Sobolev-type inequalities for a quadratic-plus-quartic potential on the line

(a) A particle on the line has H = −d²/dx² + V with V = x⁴/4 + x²/2 (ħ²/2m = 1). E₀ is its lowest energy among odd states. Bound E₀ from below by integrals over the classically allowed region.
(b) As in (a), with V = 2x⁴ + x²/2.

Bounds are rounded outwards (lower ones down, upper ones up), and integrals are rounded up. Gaps and percentages come from the rounded numbers as printed.

(a) Writing ψ = xf(|x|) makes f a radial function in 3 dimensions, with ∇²f = f″ + 2f′/x and weight x². Below, x stands for |x|.

On the line, a well −v binds with energy at most κ², where κ^(2p − 1) = Cₚ∫vᵖ, C₁ = 1/2, C₂ = 3/16 and C₃ = 5/36 (Keller's sharp form of Sobolev's inequality). In the variable ln x, H ≥ μ says that the well x²(μ − V) binds with κ ≤ 1/2. V increases, so for μ = V(R) it is enough that Cₚ∫x^(2p − 1)(μ − V)ᵖ dx over (0, R) is at most (1/2)^(2p − 1).

With x = Rs, μ − V = a(1 − s⁴) + b(1 − s²), where a = R⁴/4 and b = R²/2. Let Iₚ = ∫x^(2p − 1)(μ − V)ᵖ over (0, R).

I₁ = R²(a/3 + b/4) = R⁶/12 + R⁴/8. At R = 1.35, with each term rounded up, that is at most 0.5045 + 0.4152 = 0.9197, within the allowed 1, so E₀ ≥ (1/4)·1.35⁴ + (1/2)·1.35² > 1.741.

I₂ = R⁴(a²/12 + 7ab/60 + b²/24) = R¹²/192 + 7R¹⁰/480 + R⁸/96. At R = 1.35, with each term rounded up, that is at most 0.1909 + 0.2933 + 0.115 = 0.5992, within the allowed 2/3, so E₀ ≥ (1/4)·1.35⁴ + (1/2)·1.35² > 1.741.

I₃ = R⁶(8a³/315 + 29a²b/560 + ab²/28 + b³/120) = R¹⁸/2520 + 29R¹⁶/17920 + R¹⁴/448 + R¹²/960. At R = 1.25, with each term rounded up, that is at most 0.0221 + 0.0575 + 0.0508 + 0.0152 = 0.1456, within the allowed 9/40, so E₀ ≥ (1/4)·1.25⁴ + (1/2)·1.25² = 1425/1024 > 1.391.

Upper bound. The mean energy of any trial state is at least E₀. The state f = e^(−ax²/2) has ⟨xⁿ⁺²⟩/⟨xⁿ⟩ = (n + 3)/(2a), and kinetic energy 3a/2. So ⟨H⟩ = 3a/2 + 15/(16a²) + 3/(4a), which has a minimum near a = 1.23, and a = 5/4 gives E₀ ≤ 15/8 + 3/5 + 3/5 = 123/40 = 3.075.

So 1.741 ≤ E₀ ≤ 3.075, a gap of 44% of the height above the bottom of the well. Numerically (uncertified) E₀ ≈ 3.0579. On the same scale the lower bounds 1.741, 1.741 and 1.391 miss it by 43%, 43% and 55%, and the upper by 0.56%.

(b) With x = Rs, μ − V = a(1 − s⁴) + b(1 − s²), where a = 2R⁴ and b = R²/2.

I₁ = R²(a/3 + b/4) = 2R⁶/3 + R⁴/8. At R = 1.04, with each term rounded up, that is at most 0.8436 + 0.1463 = 0.9899, within the allowed 1, so E₀ ≥ 2·1.04⁴ + (1/2)·1.04² > 2.88.

I₂ = R⁴(a²/12 + 7ab/60 + b²/24) = R¹²/3 + 7R¹⁰/60 + R⁸/96. At R = 1.03, with each term rounded up, that is at most 0.4753 + 0.1568 + 0.0132 = 0.6453, within the allowed 2/3, so E₀ ≥ 2·1.03⁴ + (1/2)·1.03² > 2.78.

I₃ = R⁶(8a³/315 + 29a²b/560 + ab²/28 + b³/120) = 64R¹⁸/315 + 29R¹⁶/280 + R¹⁴/56 + R¹²/960. At R = 0.95, with each term rounded up, that is at most 0.0808 + 0.0456 + 0.0088 + 0.0006 = 0.1358, within the allowed 9/40, so E₀ ≥ 2·0.95⁴ + (1/2)·0.95² > 2.08.

Upper bound. The state f = e^(−ax²/2) has ⟨xⁿ⁺²⟩/⟨xⁿ⟩ = (n + 3)/(2a), and kinetic energy 3a/2. So ⟨H⟩ = 3a/2 + 15/(2a²) + 3/(4a), which has a minimum near a = 2.23, and a = 7/3 gives E₀ ≤ 7/2 + 135/98 + 9/28 = 1019/196 < 5.20.

So 2.88 ≤ E₀ ≤ 5.20, a gap of 45% of the height above the bottom of the well. Numerically (uncertified) E₀ ≈ 5.138. On the same scale the lower bounds 2.88, 2.78 and 2.08 miss it by 44%, 46% and 60%, and the upper by 1.2%.